Consistent marginals for the spin-½ XY two-leg ladder with a field along x

Each cell n ∈ ℤ has spins aₙ and bₙ of length ½ (ħ = 1), and

H = Σₙ [−aˣₙaˣₙ₊₁ − bˣₙbˣₙ₊₁ − 0.75 (aʸₙaʸₙ₊₁ + bʸₙbʸₙ₊₁) − 0.5 aˣₙbˣₙ − 0.375 aʸₙbʸₙ − aˣₙ − bˣₙ].

Bound the ground-state energy per cell, e, by requiring a cluster's density matrix to look translation invariant.

Gaps and percentages come from the printed, rounded numbers.

On the consecutive sites a₁, b₁, a₂, b₂, a₃ (written a₁…a₃), sharing each term equally among its copies gives

K = −(1/2) (aˣ₁aˣ₂ + aˣ₂aˣ₃ + bˣ₁ + bˣ₂) − bˣ₁bˣ₂ − (3/8) (aʸ₁aʸ₂ + aʸ₂aʸ₃) − (3/4) bʸ₁bʸ₂ − (1/4) (aˣ₁bˣ₁ + aˣ₂bˣ₂) − (3/16) (aʸ₁bʸ₁ + aʸ₂bʸ₂) − (1/3) (aˣ₁ + aˣ₂ + aˣ₃),

whose translates add up to H. The lowest of the 32 levels of K is −1.671483. So e ≥ −1.67149 (bounds are verified and rounded outwards). Averaged over translations, the true state has the same reduced density matrix (marginal) on a₁b₁a₂ and a₂b₂a₃, and minimizing ⟨K⟩ under that condition raises the bound to −1.66532. To see what matters, each row below requires one more operator to have the same mean on all its copies in the cluster. Each was picked for its gain and simplicity, from up to 13 tried at that step. Any last rows that gained almost nothing are left out.

operator | copies' means in the previous optimal density matrix | e ≥ | part of the full gain so far
aˣₙ | 0.492, 0.485, 0.492 | −1.66688 | 75%
aʸₙbʸₙ | 0.023, 0.010 | −1.66623 | 85%

The multipliers of these conditions add terms that cancel between translates. Rounded, they give the certificate

K′ = −0.5 aˣ₁aˣ₂ − 0.5 aˣ₂aˣ₃ − bˣ₁bˣ₂ − 0.375 aʸ₁aʸ₂ − 0.375 aʸ₂aʸ₃ − 0.75 bʸ₁bʸ₂ − 0.25 aˣ₁bˣ₁ − 0.25 aˣ₂bˣ₂ − 0.1 aʸ₁bʸ₁ − 0.275 aʸ₂bʸ₂ + 0.2 aˣ₁ − 1.4 aˣ₂ + 0.2 aˣ₃ − 0.5 bˣ₁ − 0.5 bˣ₂.

The lowest of the 32 levels of K′ is −1.66627. So e ≥ −1.66627. The last row's −1.66623 uses the multipliers before rounding, and the full −1.66532 uses all the conditions, in separate certificates.

On a₁…b₃, equal shares give −1.6600, and equal marginals on a₁…b₂ and a₂…b₃ give −1.6497.

operator | copies' means in the previous optimal density matrix | e ≥ | part of the full gain so far
aˣₙbˣₙ | 0.242, 0.235, 0.242 | −1.6502 | 95%
aʸₙbʸₙ | 0.015, 0.011, 0.015 | −1.6501 | 96%

Rounded, the multipliers of these conditions give

K″ = −0.5 aˣ₁aˣ₂ − 0.5 aˣ₂aˣ₃ − 0.5 bˣ₁bˣ₂ − 0.5 bˣ₂bˣ₃ − 0.375 aʸ₁aʸ₂ − 0.375 aʸ₂aʸ₃ − 0.375 bʸ₁bʸ₂ − 0.375 bʸ₂bʸ₃ + 0.95 aˣ₁bˣ₁ − 2.4 aˣ₂bˣ₂ + 0.95 aˣ₃bˣ₃ − 0.1 aʸ₁bʸ₁ − 0.175 aʸ₂bʸ₂ − 0.1 aʸ₃bʸ₃ − 0.35 aˣ₁ − 0.3 aˣ₂ − 0.35 aˣ₃ − 0.35 bˣ₁ − 0.3 bˣ₂ − 0.35 bˣ₃.

The lowest of the 64 levels of K″ is −1.6502. So e ≥ −1.6502. The last row's −1.6501 uses the multipliers before rounding, and the full −1.6497 uses all the conditions, in separate certificates.

Matrix-product states of bond dimension χ give e ≤ −1.637 (χ = 2) and −1.64748 (χ = 4 to 32). The best product state found has −1.62500, so the correlation energy is about 0.02248. The table's three lower bounds impose no condition, equal means for the terms of H, and equal marginals. The gap from the third to −1.64748 is given relative to the correlation energy.

best cluster tried of each length | states | no condition | terms of H | marginals | gap | time
a₁…b₂ | 16 | −1.683 | −1.683 | −1.683 | 158% | 0.02 s
a₁…a₃ | 32 | −1.67149 | −1.6662 | −1.66532 | 79% | 0.03 s
a₁…b₃ | 64 | −1.6600 | −1.6498 | −1.6497 | 9.9% | 0.05 s
a₁…a₄ | 128 | −1.658 | −1.6488 | −1.64818 | 3.1% | 0.4 s
a₁…b₄ | 256 | −1.6554 | −1.64777 | −1.64776 | 1.2% | 4 s

Hence −1.64776 ≤ e ≤ −1.64748. The lower bound comes from the marginals on a₁…b₄, by a separate certificate that is not printed. On a₁…b₄, operators outside H close 3% of the gap left at −1.64777.

uncertified mean | optimum on 5 spins | on 8 | trial state
aˣₙaˣₙ₊₁ | 0.246 | 0.246 | 0.246
bˣₙbˣₙ₊₁ | 0.249 | 0.246 | 0.246
aʸₙaʸₙ₊₁ | 0.032 | 0.028 | 0.027
bʸₙbʸₙ₊₁ | 0.073 | 0.028 | 0.027
aˣₙbˣₙ | 0.236 | 0.244 | 0.244
aʸₙbʸₙ | 0.009 | 0.013 | 0.013
aˣₙ | 0.492 | 0.493 | 0.494
bˣₙ | 0.478 | 0.493 | 0.494

The optimum has entropy under 0.01 bits on a₁…a₃ but 0.21 on a₁b₁a₂, a drop that no translation-invariant state can have. On a₁…b₄ the drop is 0.11 bits.

With coefficient g on O = aˣₙ + bˣₙ, equal marginals within a₁…a₄ and freshly optimized trial states with χ ≤ 16 give:

g | e ≥ | e ≤ | product state | gap | ⟨O⟩ at the optimum | in the trial state
−0.25 | −0.9181 | −0.9147 | −0.8750 | 8.6% | 0.949 | 0.958
−0.5 | −1.1584 | −1.1565 | −1.1250 | 6.0% | 0.970 | 0.974
−1 | −1.64818 | −1.64748 | −1.62500 | 3.1% | 0.986 | 0.987
−1.5 | −2.14283 | −2.14247 | −2.12500 | 2.1% | 0.992 | 0.992
−2 | −2.63951 | −2.63930 | −2.62500 | 1.5% | 0.995 | 0.995